Gap of an XYZ ferromagnet at its factorizing field on the honeycomb lattice with a site on every edge

Spins ½ sit on the honeycomb lattice with a site on every edge (each corner site has 3 neighbours; each edge site has 2 neighbours). H sums a term h over the bonds: P + (1/2)Q, where P projects on 3|↑↑⟩ − 5|↓↓⟩ and Q on the singlet. Bound the least nonzero level Δ in the limit of large tori.

All bounds are rounded outwards (lower ones down, upper ones up). The percentage width comes from the printed bounds.

In Pauli matrices, h = 3/8 − (47/136)XX′ + (13/136)YY′ + (1/8)ZZ′ − (2/17)(Z + Z′). The two uniform products of |↑⟩ ± (√15/5)|↓⟩ have zero energy, and overlap by 1/4 per site.

Upper bounds. Call one ground state's spin 0 and the orthogonal spin 1. Then h gives 01 the energy 47/68 and 11 the energy 2/17, with amplitude 13/68 for 01 ↔ 10 and −√15/17 for 01 ↔ 11. Waves of a few flips become orthogonal to both ground states on large tori. One flip spread evenly over all sites costs 12/5 × 15/17 = 36/17. The normalized uniform waves of one flip on corner sites, one flip on edge sites and two on bonds have the matrix [[141/68,13√6/68,−3√5/17], [13√6/68,47/34,−√30/17], [−3√5/17,−√30/17,149/68]], whose lowest level gives Δ ≤ 1.14. The best one-flip Bloch wave found gives Δ ≤ 1.15. Bloch waves of all configurations within 1, 2 moves of one flip (11, 29 per cell, 0.04 s) give 1.14, 1.13, and 96.1% of the best one's weight is on single flips. Allowing up to 5 moves gains nothing in the first 3 digits.

Lower bounds come from H² ≥ γH. In H², products of disjoint bonds are ≥ 0, and adjacent ones obey {h,h′} ≥ −c(h + h′), with c set by the worse parity sector of three spins:
on ↓↑↑, ↑↓↑, ↑↑↓, ↓↓↓: h + h′ = [[35,−17,0,−30], [−17,34,−17,0], [0,−17,35,−30], [−30,0,−30,100]]/68, {h,h′} = [[612,−595,1189,−2010], [−595,578,−595,1020], [1189,−595,612,−2010], [−2010,1020,−2010,5000]]/4624, c = 0.2424 ≤ 0.243
Also (1/2)h ≤ h² ≤ h. So each bond is left with γ = 1/2 − 3 × 0.243 ≈ −0.23, which proves nothing.

Knabe's argument squares the star of bonds at each site, which counts each adjacent pair once and each h² twice. The star of 3 at corner sites has gap ≥ 0.554 (a root of 578x³ − 2890x² + 4207x − 1542) and the star of 2 at edge sites has gap ≥ 0.507 (a root of 68x² − 137x + 52). Then each bond is left with γ = 0.554 + 0.507 − 1, and Δ ≥ 0.061.

A semidefinite program instead splits H² − γH, sharing out its nearby products and each P and Q among clusters so that every cluster's operator is ≥ 0:
clusters added | shapes so far | unknown weights | Δ ≥ | seconds
three connected sites | 2 | 4 | 0.0298 | 0.01
a site with its neighbours and all their mutual bonds | 3 | 7 | 0.348 | 0.04
all connected sets of 4 | 4 | 16 | 0.392 | 0.06
all connected sets of 5 | 7 | 42 | 0.430 | 0.1
Without the products of disjoint bonds, the last row would give 0.376.

So 0.430 ≤ Δ ≤ 1.13, a width of 62% of the upper bound.